Shooting with a truncated series for a Coulomb-plus-quadratic potential in three dimensions

(a) A particle in three dimensions has H = −∇² + V with V = r²/20 − 16/r (ħ²/2m = 1). E₀ is its lowest energy with angular momentum ℓ = 1. Enclose E₀ with a few terms of a Taylor series.
(b) As in (a), with V = r² − 16/r.

Bounds are rounded outwards (lower ones down, upper ones up). Gaps and percentages come from the rounded numbers as printed.

(a) Writing ψ = rYf(r), with Y a spherical harmonic, makes f a radial function in 5 dimensions, with ∇²f = f″ + 4f′/r and weight r⁴.

Solve (H − E)Pφ = 0 by a series P = Σcₙrⁿ with c₀ = 1, and cut it off, leaving (H − E)Pφ = Rφ. If P > 0 and R ≥ 0, Barta's inequality gives E₀ ≥ E. If R ≤ 0 up to a first zero of P, then Pφ cut off there is a trial state, and E₀ ≤ E.

With E = −16 and φ = e^(−4r), n(n + 3)cₙ = (8n − 8)cₙ₋₁ + (1/20)cₙ₋₄. So c₁ = 0/4 = 0 and c₂ = 0/10 = 0. Stopping there,
  P = 1 > 0
  R = r²/20 ≥ 0
so E₀ ≥ −16.

With E = −159/10 and φ = e^(−4r), n(n + 3)cₙ = (8n − 8)cₙ₋₁ − (1/10)cₙ₋₂ + (1/20)cₙ₋₄. So c₁ = 0/4 = 0, c₂ = (−1/10)/10 = −1/100 and c₃ = (−4/25)/18 = −2/225. Stopping there,
  P(6) = 1 − 9/25 − 48/25 < 0
  −R = r⁵/2250 + r⁴/2000 − r³/1125 + 487r²/3000 = (1/2250)r³(r + 9/16)² + r²(487/3000 − 593r/576000) ≥ 0 up to r = 6
so E₀ ≤ −159/10 = −15.9.

So −16.000 ≤ E₀ ≤ −15.900, a gap of 0.63% of the kinetic energy (16.0). Numerically (uncertified) E₀ ≈ −15.9766. On the same scale the lower bound misses it by 0.15%, and the upper by 0.48%.

(b) With E = −47/3 and φ = e^(−5r), n(n + 3)cₙ = (10n − 6)cₙ₋₁ − (28/3)cₙ₋₂ + cₙ₋₄. So c₁ = 4/4 = 1, c₂ = (14 − 28/3)/10 = 7/15 and c₃ = (56/5 − 28/3)/18 = 14/135. Stopping there,
  P = 14r³/135 + 7r²/15 + r + 1 > 0
  R = 14r⁵/135 + 7r⁴/15 + 13r³/405 + 23r²/135 ≥ 0
so E₀ ≥ −47/3 > −15.667.

With E = −31/2 and φ = e^(−4r), n(n + 3)cₙ = (8n − 8)cₙ₋₁ − (1/2)cₙ₋₂ + cₙ₋₄. So c₁ = 0/4 = 0, c₂ = (−1/2)/10 = −1/20 and c₃ = (−4/5)/18 = −2/45. Stopping there,
  P(3) = 1 − 9/20 − 6/5 < 0
  −R = 2r⁵/45 + r⁴/20 − r³/45 + r²/24 = (2/675)r²(r − 15/4)² + 2r⁵/45 + 127r⁴/2700 ≥ 0 up to r = 3
so E₀ ≤ −31/2 = −15.5.

So −15.667 ≤ E₀ ≤ −15.500, a gap of 0.99% of the kinetic energy (16.9). Numerically (uncertified) E₀ ≈ −15.5489. On the same scale the lower bound misses it by 0.70%, and the upper by 0.29%.